Ground state of 26 particles with the Coulomb repulsion 1/r on an open cylinder

26 identical classical particles lie on the cylinder ρ = 1, 0 ≤ z ≤ 4 (ρ is the distance from the z axis). Each of the 325 pairs adds v = 1/r, with r the straight-line distance. Enclose the lowest energy E₀ over all configurations.

Bounds are rounded outwards (lower ones down, upper ones up). Gaps come from the printed bounds.

The tangent in r² at r = 3.22 gives v ≥ 0.46583 − 0.014977r² (rounded outwards). All points lie in a ball of squared radius 5, so Σ_pairs r² ≤ 3380, and E₀ ≥ 100.7. A regular 26-gon at ρ = 1 has the distances 0.241, 0.479, 0.709, 0.929, 1.136, 1.326, 1.497, 1.646, 1.771, 1.87, 1.942, 1.985, 2. Unrounded, they give v = 4.15, 2.09, 1.41, 1.08, 0.880, 0.754, 0.668, 0.608, 0.565, 0.535, 0.515, 0.504, 0.500, so E₀ ≤ 365.

The best of 600 numerical descents (point group C1), with its particles grouped by place on the meridian, and with distances and energies from the unrounded positions:
particles | ρ | z | azimuths φ (°) | nearest r | Σv within
8 | 1 | 0 | 0 45 90 135 180 225 270 315 | 0.764 | 22.4390
5 | 1 | 1.32 | 19 91 163 235 307 | 1.175 | 6.8819
5 | 1 | 2.68 | 55 127 199 271 343 | 1.175 | 6.8819
8 | 1 | 4 | 23 68 113 158 203 248 293 338 | 0.764 | 22.4390
Pairs between rows add 22.0110 (1 with 2), 13.3166 (1 with 3), 15.1201 (1 with 4), 13.4801 (2 with 3), 13.3166 (2 with 4), 22.0110 (3 with 4). The total, verified and rounded up, gives E₀ ≤ 157.8972.

Let K(x, x′) = Σ_m K_m(s, s′) cos m(φ − φ′), s being the place on the meridian. If each K_m is a positive semidefinite form in a few functions of s, then Σ_ij K, with i = j included, is a sum of squares. Subtracting it and sharing the one-body terms among the pairs gives E₀ ≥ 325 min [v − 2K(x, x′) + W(x) + W(x′)] with W = −K(x, x)/25. With functions adapted to the trial configuration above, a semidefinite program picks K at sampled positions, and the minimum is then bounded rigorously on small cells that cover all positions. Its dual, the relaxed optimum, is a pair distribution that no configuration need have. The table gives its (uncertified) particle count and mean z in zones cut midway between the rows above. Gaps are relative to 26a|v′(a)| = 34.0, with a = 0.765 the median nearest distance.
functions for m = 0, 1, … | relaxed optimum | lower bound | gap | seconds
5 3 2 | 10.29 at ≈0, 2.86 at 1.56, 2.59 at 2.48, 10.26 at 4 | 141.5 | 48% | 4.8
6 5 4 3 | 9.4 at ≈0, 3.61 at 1.48, 3.61 at 2.53, 9.38 at 4 | 152.17 | 17% | 4.5
8 7 7 6 4 2 | 8.46 at ≈0, 4.62 at 1.41, 4.45 at 2.61, 8.47 at 4 | 156.67 | 3.6% | 6.4
11 10 10 9 8 7 5 4 | 8.12 at ≈0, 4.89 at 1.33, 4.87 at 2.67, 8.12 at 4 | 157.8458 | 0.15% | 18
13 12 11 11 10 9 7 5 4 | 8.08 at ≈0, 4.92 at 1.33, 4.92 at 2.67, 8.08 at 4 | 157.8735 | 0.070% | 24

A harmonic costs nothing on a thin ring where its own sum vanishes. On the trial's first row of 8, the unrounded angles give Σ_ij cos m(φ − φ′) = 0, 6×10⁻⁷, 0.0001, 0, 0.0004, 5×10⁻⁶, 1×10⁻⁸, 64 for m = 1 to 8. Most of the best kernel's gap of 0.0237 is lost in passing from sampled positions to whole cells.

The number n of particles with 0.625 < z < 3.375 is 10 in the trial and 9.84 in the best kernel's relaxed optimum. Once n is fixed, pairs with two, one or no particles there can have separate minima. For n = 10 a new kernel gives 45 × 0.4931887 + 160 × 0.4858031 + 120 × 0.4830431 ≥ 157.8871. One more kernel is made for n = 0 to 9 together and one for n = 11 to 26 together (64 s in all), and each n takes the best bound from any kernel, the earlier ones included:
n | E, at least
0 to 7 | 158.5963
8 | 158.2558
9 | 157.8961
10 | 157.8871
11 | 158.1700
12 | 158.5194
13 to 26 | 158.8451
Bounds above 157.8972 rule out all but n = 9 and 10 for a ground state. In all, 157.8871 ≤ E₀ ≤ 157.8972, a gap of 0.030% against the tangent's 168%.